A one-dimensional mixture of four Bose gases with contact repulsion

Spinless particles fill an infinite line, with ħ = 1, total density 1 and pair potentials λc δ(x − x′). We bound the ground-state energy per particle, E, at λ = 0.02, 0.2, 0.5 and 2.

Species | Density | Mass | c with A | c with B | c with C | c with D
A (boson) | 0.3 | 1 | 2 | 1 | 2 | 1
B (boson) | 0.4 | 1 | 1 | 8 | 2 | 2
C (boson) | 0.1 | 1 | 2 | 2 | 2 | 1
D (boson) | 0.2 | 5 | 1 | 2 | 1 | 2

Bounds on E and e(γ) are rounded outwards (lower ones down, upper ones up). Gaps come from the printed numbers.

A Lieb–Liniger gas of density n, inverse mass μ and coupling g has the energy density μn³e(γ)/2, with γ = g/(μn). Here e rises from γ at weak coupling to π²/3, and is enclosed from its integral equation, at the unrounded γ. The lowest state of any symmetry is bosonic, so this is a lower bound for any set of species that share μ and g. Split H into such pieces, where the μ's of those that hold a species add to at most its 1/mass, and the g's of those that hold a pair to at most its λc. The pieces' energies add to a lower bound.

λ | Piece | n | μ | g | γ | e(γ) ≥ | Energy
0.02 | ABCD | 1 | 0.13 | 0.02 | 0.154 | 0.1297 | 0.008431
0.02 | BC | 0.5 | 0.16 | 0.02 | 0.250 | 0.2009 | 0.002009
0.02 | BD | 0.6 | 0.07 | 0.02 | 0.476 | 0.3512 | 0.002655
0.02 | A | 0.3 | 0.87 | 0.02 | 0.0766 | 0.06800 | 0.000799
0.02 | B | 0.4 | 0.64 | 0.1 | 0.391 | 0.2968 | 0.006078
So E ≥ 0.01997. Unused coupling: AC 0.02.
0.2 | ABCD | 1 | 0.14 | 0.2 | 1.43 | 0.8327 | 0.05829
0.2 | AC | 0.4 | 0.859 | 0.2 | 0.582 | 0.4152 | 0.01141
0.2 | BD | 0.6 | 0.0588 | 0.2 | 5.67 | 1.872 | 0.01189
0.2 | B | 0.4 | 0.8012 | 1.2 | 3.74 | 1.530 | 0.03923
So E ≥ 0.1208. Unused coupling: BC 0.2.
0.5 | ABCD | 1 | 0.188 | 0.5 | 2.66 | 1.258 | 0.1183
0.5 | AC | 0.4 | 0.812 | 0.5 | 1.54 | 0.8782 | 0.0228
0.5 | BD | 0.6 | 0.012 | 0.14 | 19.4 | 2.710 | 0.0035
0.5 | B | 0.4 | 0.8 | 3.36 | 10.5 | 2.344 | 0.0600
So E ≥ 0.204. Unused coupling: BC 0.5, BD 0.36, DD 0.36.
2 | ABCD | 1 | 0.2 | 0.99 | 4.95 | 1.760 | 0.1760
2 | ABC | 0.8 | 0.41 | 1.01 | 3.08 | 1.372 | 0.1440
2 | AC | 0.4 | 0.16 | 0.56 | 8.75 | 2.213 | 0.0113
2 | BC | 0.5 | 0.224 | 1.44 | 12.9 | 2.478 | 0.0347
2 | A | 0.3 | 0.23 | 1.44 | 20.9 | 2.744 | 0.0085
2 | B | 0.4 | 0.166 | 12.56 | 189 | 3.221 | 0.0171
So E ≥ 0.391. Unused coupling: AC 1.44, AD 1.01, BC 0.56, BD 3.01, CD 1.01, DD 3.01.

From above, a group of species shares one Lieb–Liniger wavefunction, with μ averaged over its particles and g over its pairs. Groups that overlap are independent, and add the mean field λc n n′ for each two of their species. Separate domains divide the line; n is then the density inside one, and its energy is weighted by its share.

λ | Group | Domain (share) | n | μ | g | γ | e(γ) ≤ | Energy
0.02 | AC | 1 (1) | 0.4 | 1 | 0.04 | 0.100 | 0.08724 | 0.002792
0.02 | B | 1 (1) | 0.4 | 1 | 0.16 | 0.400 | 0.3030 | 0.009696
0.02 | D | 1 (1) | 0.2 | 0.2 | 0.04 | 1.00 | 0.6393 | 0.000511
Mean field adds 0.008800, so E ≤ 0.02180.
0.2 | A | 1 (0.77) | 30/77 | 1 | 0.4 | 1.03 | 0.6522 | 0.01485
0.2 | B | 1 (0.77) | 40/77 | 1 | 1.6 | 3.08 | 1.373 | 0.07410
0.2 | C | 2 (0.23) | 10/23 | 1 | 0.4 | 0.920 | 0.5994 | 0.00567
0.2 | D | 2 (0.23) | 20/23 | 0.2 | 0.4 | 2.30 | 1.151 | 0.01741
Mean field adds 0.04856, so E ≤ 0.1606.
0.5 | A | 1 (0.76) | 15/38 | 1 | 1 | 2.53 | 1.222 | 0.0286
0.5 | B | 1 (0.76) | 10/19 | 1 | 4 | 7.60 | 2.107 | 0.1167
0.5 | C | 2 (0.24) | 5/12 | 1 | 1 | 2.40 | 1.182 | 0.0103
0.5 | D | 2 (0.24) | 5/6 | 0.2 | 1 | 6.00 | 1.919 | 0.0267
Mean field adds 0.1206, so E ≤ 0.303.
2 | A | 1 (0.74) | 15/37 | 1 | 4 | 9.87 | 2.302 | 0.0568
2 | B | 1 (0.74) | 20/37 | 1 | 16 | 29.6 | 2.889 | 0.1688
2 | C | 2 (0.11) | 10/11 | 1 | 4 | 4.40 | 1.664 | 0.0688
2 | D | 3 (0.15) | 4/3 | 0.2 | 4 | 15.0 | 2.572 | 0.0914
Mean field adds 0.3243, so E ≤ 0.711.

Method | λ = 0.02 | λ = 0.2 | λ = 0.5 | λ = 2
E ≥, pieces of one species (0.03 s per λ) | 0.01189 | 0.0640 | 0.096 | 0.133
E ≥, pieces of up to two species (0.1 s) | 0.01805 | 0.1069 | 0.176 | 0.308
E ≥, pieces of up to three species (0.2 s) | 0.01936 | 0.1146 | 0.194 | 0.378
E ≥, pieces of up to four species (0.2 s) | 0.01997 | 0.1208 | 0.204 | 0.391
E ≤, all independent | 0.02190 | 0.1641 | 0.347 | 1.134
E ≤, one group | 0.02302 | 0.1812 | 0.367 | 0.812
E ≤, all apart | 0.03336 | 0.2327 | 0.430 | 0.821
E ≤, best grouping | 0.02180 | 0.1606 | 0.303 | 0.711
best gap/upper bound | 8.4% | 25% | 33% | 45%